Bounds on the spin states of a square-planar d⁵ complex

The cluster has seven orbitals and nine electrons, with model parameters in eV:
- ion A: orbitals xz, yz, xy, z² and x²−y² at ε = −14.2, with x²−y² raised by 1; U = 4, J = 0.6
- ligand L: orbitals z² and x²−y² at ε = 0; no interaction
Each atom has Σ εᵢnᵢ + U Σ nᵢ↑nᵢ↓, plus Kanamori's (U − 5J/2)nᵢnⱼ − 2J Sᵢ·Sⱼ + J(c†ᵢ↑c†ᵢ↓cⱼ↓cⱼ↑ + h.c.) for each pair of its orbitals. The hopping −t Σσ (c†ᵢσ cⱼσ + h.c.) has t = 1.2 for A(z²)–L(z²); t = 2.04 for A(x²−y²)–L(x²−y²). Ligand orbitals are named after the d orbitals whose symmetry they share.

E(S) is this finite model's lowest energy with total spin S, measured from −48 eV, the rounded minimum without hopping. Which spin is lowest, and how much of the Hilbert space does a proof need?

Bounds are rounded outwards (lower ones down, upper ones up, after a tiny safety margin that can shift even round values). Unless stated otherwise, differences and percentages come from the printed numbers.

Write n(s) for an atom with n electrons and spin s. The atomic multiplets used below are
- A: 5(5/2) at −48; 5(3/2) at −45.566; 5(1/2) at −43.766; 6(2) at −47 and −46; 6(1) at −45.252 and −44.6; 6(0) at −44.052; 7(3/2) at −43.8 and −42.8; 7(1/2) at −42.708 and −42
- L: 0 for any filling

Sort the states of spin S into classes by the multiplet on each atom. If a state's parts have lengths xₖ, then ⟨H⟩ ≥ Σ fₖxₖ² − 2Σ τₖₗxₖxₗ, where fₖ is class k's atomic energy and τₖₗ, for l < k, is the norm of the hopping between two classes. So this comparison matrix's lowest eigenvalue bounds E(S) from below. H also conserves the parity of the electron count in each of {A(z²), L(z²)}, {A(x²−y²), L(x²−y²)}, A(xz), A(yz) and A(xy), so each parity sector can have its own matrix, and E(S) is at least the least of their bounds. Numerically a lowest state lies in (even, even, even, even, odd) for S = 1/2, (odd, even, odd, odd, even) for S = 3/2 and (odd, odd, odd, odd, odd) for S = 5/2. There the matrix has 25 classes for S = 1/2, 12 classes for S = 3/2 and four classes for S = 5/2, of which the table lists the main ones.

class | A L | f | τ to earlier rows, S = 1/2 | τ to earlier rows, S = 3/2 | τ to earlier rows, S = 5/2 | x² at the bound, S = 3/2 | true weight
1 | 5(5/2) 4(0) | 0 | no such state | no such state | – | – | –
2 | 6(2) 3(1/2) | 1 | no such state | – | 1.20 to 1 | 0.375 | 0.433
3 | 6(2) 3(1/2) | 2 | no such state | no such state | 2.04 to 1 | – | –
4 | 5(3/2) 4(0) | 2.434 | no such state | 2.20 to 2 | no such state | 0.213 | 0.238
5 | 6(1) 3(1/2) | 2.748 | – | 1.17 to 4 | no such state | 0.084 | 0.075
6 | 6(1) 3(1/2) | 3.4 | – | 1.70 to 4 | no such state | 0.102 | 0.075
7 | 6(0) 3(1/2) | 3.948 | – | no such state | no such state | – | –
8 | 7(3/2) 2(0) | 4.2 | no such state | 0.949 to 2, 1.38 to 5, 0.735 to 6 | no such state | 0.044 | 0.029
9 | 7(3/2) 2(1) | 4.2 | 2.26 to 5, 1.13 to 6 | 0.735 to 2, 1.78 to 5, 0.949 to 6 | no such state | 0.051 | 0.039
10 | 5(1/2) 4(0) | 4.234 | 1.17 to 5, 2.41 to 6, 0.677 to 7 | no such state | no such state | – | –
11 | 7(3/2) 2(0) | 5.2 | no such state | 2.28 to 2, 0.242 to 5, 1.77 to 6 | no such state | 0.088 | 0.081
12 | 7(1/2) 2(0) | 5.292 | 1.45 to 5, 0.836 to 7 | no such state | no such state | – | –
13 | 7(1/2) 2(0) | 6 | 1.38 to 5, 0.693 to 6, 1.38 to 7 | no such state | no such state | – | –
14 | 7(1/2) 2(1) | 6 | 0.798 to 5, 0.400 to 6, 2.39 to 7 | 1.60 to 5, 1.20 to 6 | no such state | 0.015 | 0.013
the rest | … | … | … | … | … | 0.028 | 0.017

With their entries unrounded, the whole matrices' lowest eigenvalues are at least −2.007, −2.448 and −1.941. Next, keep all states below a cut in f. Alone they give an upper bound. Keeping their coupling to the rest, whose own block is replaced by floors from its comparison matrix, gives a lower bound. For S = 3/2 the cuts keep 0, 26, 168, 212 and 224 of 224 states. The last row is a verified diagonalization, and the others took 1.6 s in all.

method | E(1/2) | E(3/2) | E(5/2)
classes by charge alone | ≥ −2.218 | ≥ −2.854 | ≥ −2.299
classes by multiplet | ≥ −3.893 | ≥ −4.019 | ≥ −1.990
classes by multiplet and parity | ≥ −2.007 | ≥ −2.448 | ≥ −1.941
cut at 1 eV | ≥ −2.007 | ≥ −2.448 | [−1.941, 0.001]
cut at 3 eV | [−2.007, 2.748] | [−2.448, −0.739] | [−1.941, −1.672]
cut at 6 eV | [−1.700, −0.324] | [−2.158, −2.001] | [−1.941, −1.940]
cut at 10 eV | [−1.301, −1.043] | [−2.158, −2.065] | [−1.941, −1.940]
cut at 16 eV | [−1.301, −1.282] | [−2.158, −2.157] | [−1.941, −1.940]
all states | [−1.3003, −1.3002] | [−2.1579, −2.1578] | [−1.9403, −1.9402]

For S = 3/2 the multiplet bound in the sector shown misses the last row's upper end by 0.2902 eV, or 13% of |E(3/2)|, which measures the gain from hopping. Making the true state's couplings between classes all negative accounts for 19% of the unrounded slack; that part is interference around loops of classes. Finer classes needn't help: for S = 1/2 and 3/2, splitting the charge classes by multiplet lowers the bound. The ground state is a quartet, and the sextet is 217.5 to 217.7 meV higher. Given its upper bound, the rows down to classes by multiplet and parity already exclude the other spins shown.

With every hopping scaled, the bound by multiplet and parity and a numerical eigenvector give these brackets.

factor | E(1/2) | E(3/2) | E(5/2) | width/|E(3/2)|
0.25 | [2.309, 2.343] | [0.6880, 0.6950] | [−0.20069, −0.20068] | –
0.5 | [1.118, 1.316] | [−0.130, −0.067] | [−0.67341, −0.67340] | 94%
1.5 | [−5.463, −4.176] | [−5.072, −4.517] | [−3.37591, −3.37590] | 12%
2 | [−9.049, −7.171] | [−7.805, −6.982] | [−4.88292, −4.88291] | 12%